Charge transfer with four strictly correlated electrons on 10 sites of a square lattice

A finite lattice model has four electrons, at most one per site. The sites are A (3,0), B (0,1), C (2,1), D (3,1), E (0,2), F (1,2), G (2,2), H (3,2), J (1,3), K (1,4):

        A
  B   C D
  E F G H
    J
    K

The Coulomb pair energy 100/r is rounded to w = 100, 71, 50, 45, 35, 33, 32, 28, 22 at squared distances r² = 1, 2, 4, 5, 8, 9, 10, 13, 20. For 0 ≤ x ≤ 0.7 the mean occupations are ρ = A x, B 0.3, C 0.4, D 0.5, E 0.1 + x, F 0.3, G 0.5, H 0.7 − x, J 0.8 − x, K 0.4. A plan is a mixture of configurations (lists of occupied sites) with these means, and V(x) is the least mean repulsion of any plan.

The pair energies are
   B  C   D   E   F   G   H   J   K
A 32 71 100  28  35  45  50  28  22
B    50  33 100  71  45  32  45  32
C       100  45  71 100  71  45  32
D            32  45  71 100  35  28
E               100  50  33  71  45
F                   100  50 100  50
G                       100  71  45
H                            45  35
J                               100

Lower bounds. For a potential u on the sites, let c be the least of repulsion minus summed u over the 210 configurations. Averaging over a plan gives V(x) ≥ c + Σ u_i ρ_i(x), a line of slope u_A + u_E − u_H − u_J. Each u below is optimal at the stated x, and a configuration that attains c is in brackets.
1. At x = 0, u = (1, 0, 85, 84, 30, 96, 143, 122, 115, 48) has c = 339 − 381 = −42 (AGHJ) and Σuρ = 375.9 − 206x, so V ≥ 333.9 − 206x.
2. At x = 0.7, u = (55, 60, 104, 91, 83, 107, 96, 47, 45, 0) has c = 270 − 269 = 1 (ABFH) and Σuρ = 262.4 + 46x, so V ≥ 263.4 + 46x.
3. Lines 1 and 2 cross at x ≈ 0.28, where u = (39, 9, 106, 77, 39, 97, 116, 67, 59, 0) has c = 339 − 300 = 39 (ACEG) and Σuρ = 268.7 − 48x, so V ≥ 307.7 − 48x.
4. Lines 1 and 3 cross at x ≈ 0.17, where u = (30, 0, 97, 96, 30, 88, 126, 105, 107, 48) has c = 310 − 339 = −29 (ACHJ) and Σuρ = 357.5 − 152x, so V ≥ 328.5 − 152x.
5. Lines 2 and 3 cross at x ≈ 0.47, where u = (43, 32, 108, 83, 58, 106, 106, 65, 55, 0) has c = 270 − 246 = 24 (ABFH) and Σuρ = 274.4 − 19x, so V ≥ 298.4 − 19x.
6. Lines 3 and 5 cross at x ≈ 0.32, where u = (45, 26, 106, 85, 54, 104, 106, 67, 57, 0) has c = 298 − 272 = 26 (ACEH) and Σuρ = 274.8 − 25x, so V ≥ 300.8 − 25x.
7. Lines 2 and 5 cross at x ≈ 0.54, where u = (55, 46, 108, 95, 66, 108, 100, 51, 49, 0) has c = 270 − 260 = 10 (ABFH) and Σuρ = 268.4 + 21x, so V ≥ 278.4 + 21x.

Upper bounds. At both ends, and wherever the highest line changes, a plan attains it:
x = 0: 0.2 BDGJ + 0.2 CFHK + 0.2 CHJK + 0.1 BGHJ + 0.1 DEGJ + 0.1 DFHJ + 0.1 DGHJ costs 0.2·300 + 0.2·309 + 0.2·328 + 0.1·338 + 0.1·330 + 0.1·375 + 0.1·422 = 333.9.
Lines 1 and 4, x = 5.4/54 = 0.1: 0.3 BDGJ + 0.2 CFHK + 0.1 AGHJ + 0.1 CEHJ + 0.1 CHJK + 0.1 DEGJ + 0.1 DFHK costs 0.3·300 + 0.2·309 + 0.1·339 + 0.1·310 + 0.1·328 + 0.1·330 + 0.1·308 = 313.3.
Lines 4 and 3, x = 20.8/104 = 0.2: 0.3 BDGJ + 0.2 CFHK + 0.1 ACHJ + 0.1 AFHK + 0.1 CEHJ + 0.1 DEGJ + 0.1 DEGK costs 0.3·300 + 0.2·309 + 0.1·310 + 0.1·242 + 0.1·310 + 0.1·330 + 0.1·271 = 298.1.
Lines 3 and 6, x = 6.9/23 = 0.3: 0.3 BDGJ + 0.2 CEHJ + 0.2 DEGK + 0.1 ACFH + 0.1 ACFK + 0.1 AFHK costs 0.3·300 + 0.2·310 + 0.2·271 + 0.1·348 + 0.1·281 + 0.1·242 = 293.3.
Lines 6 and 5, x = 2.4/6 = 0.4: 0.3 BDGJ + 0.2 ACFK + 0.2 DEGK + 0.1 ACEH + 0.1 AEFH + 0.1 CEHJ costs 0.3·300 + 0.2·281 + 0.2·271 + 0.1·298 + 0.1·296 + 0.1·310 = 290.8.
Lines 5 and 7, x = 20/40 = 0.5: 0.3 DEGK + 0.2 ABFH + 0.1 ACEG + 0.1 ACEJ + 0.1 ACFK + 0.1 BDGJ + 0.1 CDEJ costs 0.3·271 + 0.2·270 + 0.1·339 + 0.1·288 + 0.1·281 + 0.1·300 + 0.1·328 = 288.9.
Lines 7 and 2, x = 15/25 = 0.6: 0.2 ACEG + 0.2 ACEJ + 0.2 BDFK + 0.2 DEGK + 0.1 ABFH + 0.1 ADEG costs 0.2·339 + 0.2·288 + 0.2·259 + 0.2·271 + 0.1·270 + 0.1·326 = 291.
x = 0.7: 0.2 ADEG + 0.2 BDFK + 0.1 ACEF + 0.1 ACEG + 0.1 ACEJ + 0.1 ACEK + 0.1 AEGK + 0.1 BDEG costs 0.2·326 + 0.2·259 + 0.1·350 + 0.1·339 + 0.1·288 + 0.1·243 + 0.1·235 + 0.1·331 = 295.6.
Mixing neighbouring plans attains it in between, so V is exact throughout. Its greatest sag below its end-to-end chord is 24.86, and relative to that the largest gap was 72% with 2 lines, 18% with 3 or 4 and 6.2% with 5 or 6.

At a kink two potentials are optimal, so their difference stops a combination of counts n from fluctuating:
x | slope | in every optimal plan
0.1 | −206 → −152 | 29n(A) + 12n(CD) − 8n(FJ) − 17n(GH) = −13, and also n(FJ) = 1
0.2 | −152 → −48 | 57n(JK) + 47n(H) + 28n(D) + 19n(G) = 104, and also n(DH) = 1
0.3 | −48 → −25 | 17n(B) + 15n(E) + 8n(D) + 7n(F) + 6n(A) − 2n(J) − 10n(G) = 13, and also n(ABE) = 1
0.4 | −25 → −19 | 4n(B) + 3n(E) + 2n(CF) + n(GK) = 5, and also n(ADHJK) = 2
0.5 | −19 → 21 | 10n(B) + 9n(AD) + 7n(E) + 4n(F) + 3n(CK) − 4n(H) = 19, and also n(AD) = 1
0.6 | 21 → 46 | 21n(E) + 18n(B) + 4n(AK) + 3n(F) = 25, and also n(AK) = 1
For any bias b between −152 and −48, V(x) − bx is least at x = 0.2.